Classical Heisenberg spins on the triangular lattice, with J₁ and J₃

The infinite triangular lattice consists of the integer points (x, y), with metric R² = x² + xy + y². Each site has a classical unit vector S in three dimensions, and H = Σ J Sᵢ·Sⱼ, counting each pair once, with couplings labelled by symmetry class.

class | R² | example | pairs per site
1 | 1 | (0,0) to (1,0) | 3
3 | 4 | (0,0) to (2,0) | 3

Bound the ground-state energy per site, E₀, for (J₁, J₃) = (4, −1), (12, 5), (−3, 1) and (−4, 1).

Decimal bounds are rounded outwards (lower ones down, upper ones up). Gaps come from the printed bounds.

The Luttinger–Tisza method relaxes |S| = 1 on every site to ⟨|S|²⟩ = 1 on average. The energy is then a quadratic form in Fourier modes, so E₀ ≥ min λ(k), where λ is Λ = ½ Σ J e^(ik·r), summed over the separations r. Here k·r = ux + vy.
Λ = J₁(cos u + cos(u−v) + cos v) + J₃(cos 2u + cos(2u−2v) + cos 2v)

Symmetric points of the zone give:
k₁ = (0°, 0°): 3J₁ + 3J₃
k₂ = (180°, 0°): 3J₃ − J₁
k₃ = (−120°, 120°): (−3J₁ − 3J₃)/2

For (4, −1), in terms of each class's mean C = ⟨Sᵢ·Sⱼ⟩, the energy per site is E = 12C₁ − 3C₃ ≥ −15. A squared sum of the spins a, b, c, … of a cluster is never negative, and averaging it over the cluster's symmetry images constrains these means. Brackets give the classes of its pairs. Elaborate squares can do better than simple ones, but are listed only where they match the best bound from λ.
On the 5-site cluster a (1,−1), b (0,0), c (1,0), d (2,0), e (0,1) [ab, ac, bc, be, cd, ce in class 1; ad, ae, de in a further class 2, with R² = 3; bd in 3], ⟨|2a + 3b + 2c − d + 2e|²⟩ = 22 + 48C₁ − 6C₃, so L₁ = 11 + 24C₁ − 3C₃ ≥ 0. So E + 7 = (1/2)L₁ + (3/2)(1 − C₃) ≥ 0.
In floating point, λ = 9, −7, −9/2 at the symmetric points. The least found is −7, at k₂.
Collinear spins at azimuth k·r on the site at r, with k = (180°, 0°), all at polar angle 90° (as whenever none is given), have C = (−1/3, 1) and E = −7. So E₀ = −7. Relative to the size of the upper bound, the gaps were 114% (bonds) and 0 (squares). The lower bound used only ⟨|S|²⟩ = 1, so it holds for every mode. The uniform mode has eigenvalue 9, so at magnetization M, E ≥ −7 + 16M², and a field h ≥ 32, which adds −hM, saturates the spins.

For (12, 5), E = 36C₁ + 15C₃ ≥ −51.
On the equilateral triangle a (0,0), b (2,0), c (0,2) [all pairs in class 3], ⟨|a + b + c|²⟩ = 3 + 6C₃, so L₂ = 1 + 2C₃ ≥ 0.
On (0,0), (1,0), (0,1) [all pairs in class 1], ⟨|a + b + c|²⟩ = 3 + 6C₁, so L₃ = 1 + 2C₁ ≥ 0. So E + 51/2 = (15/2)L₂ + 18L₃ ≥ 0.
Here λ = 51, 3, −51/2 at the symmetric points. The least found is −51/2, at k₃.
Coplanar spins with k = (120°, −120°) have C = (−1/2, −1/2) and E = −51/2. So E₀ = −51/2. The gaps were 100% (bonds) and 0 (squares).

For (−3, 1), E = −9C₁ + 3C₃ ≥ −12.
On (0,0), (1,0), (2,0) [ab, bc in 1; ac in 3], ⟨|2b − a − c|²⟩ = 6 − 8C₁ + 2C₃, so L₄ = 3 − 4C₁ + C₃ ≥ 0.
On the sites of L₄, L₅ = ⟨|a − b + c|²⟩ = 3 − 4C₁ + 2C₃ ≥ 0. So E + 27/4 = (3/2)L₄ + (3/4)L₅ ≥ 0.
Here λ = −6, 6, 3 at the symmetric points. A numerical search suggests the line k = (q, −q). Along it, with t = cos q, λ = 8t⁴ − 10t² − 6t + 2, which is least at t = 0.9114. The least found is −6.2551, at k = (24.3°, −24.3°). A grid of N steps along each reciprocal period misses at most B(2π/N)²/8, where B sums bounds on Λ's second derivatives in those phases. With B = 28, the grids N = 8, 64, 8192 (refined only where needed, in interval arithmetic) have the least λ = −6.2426, −6.2530, −6.25506, and so prove E₀ ≥ −8.5, −6.287, −6.2551.
Coplanar spins with k = (24.3°, −24.3°) have C = (0.82804, 0.39910) and E ≤ −6.2550. So −6.2551 ≤ E₀ ≤ −6.2550. The gaps were 92% (bonds), 7.9% (squares) and 0.0016% (Luttinger–Tisza, all from the grid and rounding).

For (−4, 1), E = −12C₁ + 3C₃ ≥ −15. Better, E + 9 = 3L₄ ≥ 0.
Here λ = −9, 7, 9/2 at the symmetric points. The least found is −9, at k₁.
Collinear spins with k = (0°, 0°) have C = (1, 1) and E = −9. So E₀ = −9. The gaps were 67% (bonds) and 0 (squares).